Heisenberg network of six spins with a mode that reaches two spins

With Pauli matrices X, Y, Z, and no cut-off on the quanta, whose energy is the unit,
H = h + a†a + gV(a + a†), g = 0.5,
h = Z₁ + Z₂ + Z₃ + Z₄ + Z₅ + Z₆ + X₁X₂ + Y₁Y₂ + Z₁Z₂ + X₁X₅ + Y₁Y₅ + Z₁Z₅ + X₂X₃ + Y₂Y₃ + Z₂Z₃ + X₂X₆ + Y₂Y₆ + Z₂Z₆ + X₃X₄ + Y₃Y₄ + Z₃Z₄ + X₄X₅ + Y₄Y₅ + Z₄Z₅ + X₄X₆ + Y₄Y₆ + Z₄Z₆,
V = Z₂ + Z₅.
Enclose the lowest energy E.

Bounds are rounded outwards (lower ones down, upper ones up). Gaps come from the printed numbers.

h has the lowest level −11.325. With |A|² = A†A, dropping |a + gV|² leaves h − 0.25V² ≥ −11.904, where
V² = 2 + 2Z₂Z₅.
The bound ignores the commutators
C = [h, V] = −2i(X₁Y₂ − Y₁X₂ + X₁Y₅ − Y₁X₅ − X₂Y₃ + Y₂X₃ − X₂Y₆ + Y₂X₆ + X₄Y₅ − Y₄X₅),
D = [V, C] = −4(X₁X₂ + Y₁Y₂ + X₁X₅ + Y₁Y₅ + X₂X₃ + Y₂Y₃ + X₂X₆ + Y₂Y₆ + X₄X₅ + Y₄Y₅),
C†C = 40 − 8(Z₁Z₂ − X₁X₃ − Y₁Y₃ − X₁X₄ − Y₁Y₄ + Z₁Z₅ − X₁X₆ − Y₁Y₆ + Z₂Z₃ − X₂X₅ − Y₂Y₅ + Z₂Z₆ − X₃X₆ − Y₃Y₆ + Z₄Z₅) − 8(X₁X₂Y₃Y₅ − X₁Y₂X₃Y₅ − Y₁X₂Y₃X₅ + Y₁Y₂X₃X₅ − X₁Y₂X₄Y₅ + X₁Y₂Y₄X₅ + Y₁X₂X₄Y₅ − Y₁X₂Y₄X₅ + X₁X₂Y₅Y₆ − X₁Y₂Y₅X₆ − Y₁X₂X₅Y₆ + Y₁Y₂X₅X₆ + X₂Y₃X₄Y₅ − X₂Y₃Y₄X₅ − Y₂X₃X₄Y₅ + Y₂X₃Y₄X₅ + X₂X₄Y₅Y₆ − X₂Y₄X₅Y₆ − Y₂X₄Y₅X₆ + Y₂Y₄X₅X₆).

Eigenstates have ⟨[H, Va]⟩ = ⟨(C − V)a − gV²⟩ = 0. Adding cg times this and its adjoint turns the square into |a + g(1 − c)V − gcC|², and leaves h − g²[(1 + c²)V² − c(1 − c)D + c²C†C]. Its lowest level, a lower bound on E for any c, is at least −11.776 at c = 0.03, −11.712 at 0.05, −11.625 at 0.1, −11.644 at 0.15 and −11.771 at 0.2 (near the best of eleven values tried, 20 ms in all). For c = 0.1 the operator is
h − 0.2525V² + 0.0225D − 0.0025C†C = −0.605 + Z₁ + Z₂ + Z₃ + Z₄ + Z₅ + Z₆ + 0.91(X₁X₂ + Y₁Y₂ + X₁X₅ + Y₁Y₅ + X₂X₃ + Y₂Y₃ + X₂X₆ + Y₂Y₆ + X₄X₅ + Y₄Y₅) + 1.02(Z₁Z₂ + Z₁Z₅ + Z₂Z₃ + Z₂Z₆ + Z₄Z₅) − 0.02(X₁X₃ + Y₁Y₃ + X₁X₄ + Y₁Y₄ + X₁X₆ + Y₁Y₆ + X₂X₅ + Y₂Y₅ + X₃X₆ + Y₃Y₆) − 0.505Z₂Z₅ + X₃X₄ + Y₃Y₄ + Z₃Z₄ + X₄X₆ + Y₄Y₆ + Z₄Z₆ + 0.02(X₁X₂Y₃Y₅ − X₁Y₂X₃Y₅ − Y₁X₂Y₃X₅ + Y₁Y₂X₃X₅ − X₁Y₂X₄Y₅ + X₁Y₂Y₄X₅ + Y₁X₂X₄Y₅ − Y₁X₂Y₄X₅ + X₁X₂Y₅Y₆ − X₁Y₂Y₅X₆ − Y₁X₂X₅Y₆ + Y₁Y₂X₅X₆ + X₂Y₃X₄Y₅ − X₂Y₃Y₄X₅ − Y₂X₃X₄Y₅ + Y₂X₃Y₄X₅ + X₂X₄Y₅Y₆ − X₂Y₄X₅Y₆ − Y₂X₄Y₅X₆ + Y₂Y₄X₅X₆).

The adiabatic bound works with the coordinate q = (a + a†)/2 instead. The zero-point energy of an oscillator of frequency κ gives a†a ≥ (1 − κ²)q² − (1 − κ)/2, and what is left can be minimized at each q. The lowest level of h + qV is concave in q, so it lies above its chords, and its slope is at most 2 in size. At q = 0, ±0.2, …, ±1.2 it is at least −11.325, −11.353, −11.433, −11.559, −11.725, −11.922, −12.145. With κ = 0.6 the worst piece is −11.181 − 0.63q + 0.64q² − 0.2, at q ≈ 0.492, so E ≥ −11.537. A finer and wider grid gives −11.531 at κ = 0.65, and a coherent state at q = 0 gives E ≤ −11.324.

Ritz gives −11.448 with 1 quantum, −11.4669 with 2 and −11.470636 with 4. From below, E ≥ x if every 64×64 pivot Fₙ = h + n − x − (n + 1)g²VFₙ₊₁⁻¹V is positive, where a completed square shows Fₙ ≥ n/2 for large n. With that and Ritz at 17 quanta, E is in [−11.4706942, −11.4706941] (80 ms). Relative to the shift from h's level (≈ 0.146) the gaps are 297% (square), 106% (commutator) and 41% (adiabatic).

uncertified means | h | V² | D | C†C
lowest level at c = 0 | −11.30 | 2.42 | 19.50 | 61.04
at c = 0.1 | −11.30 | 2.42 | 19.39 | 61.25
Ritz state, with ⟨a†a⟩ ≈ 0.070 | −11.20 | 2.33 | 19.20 | 64.90

As g varies, with the lower bounds on the left:
g | square | commutator (c) | adiabatic (κ) | E | coherent state
0.125 | −11.360 | −11.342 (0.1) | −11.340 (0.97) | [−11.333, −11.332] | −11.324
0.25 | −11.465 | −11.395 (0.1) | −11.375 (0.9) | [−11.358, −11.357] | −11.324
0.375 | −11.644 | −11.487 (0.1) | −11.431 (0.8) | [−11.402, −11.401] | −11.324
0.5 | −11.904 | −11.625 (0.1) | −11.531 (0.65) | [−11.471, −11.470] | −11.324
0.75 | −12.697 | −12.090 (0.1) | −11.958 (0.25) | [−11.755, −11.754] | −11.517
1 | −13.924 | −12.960 (0.1) | −13.038 (0.1) | [−12.629, −12.628] | −12.558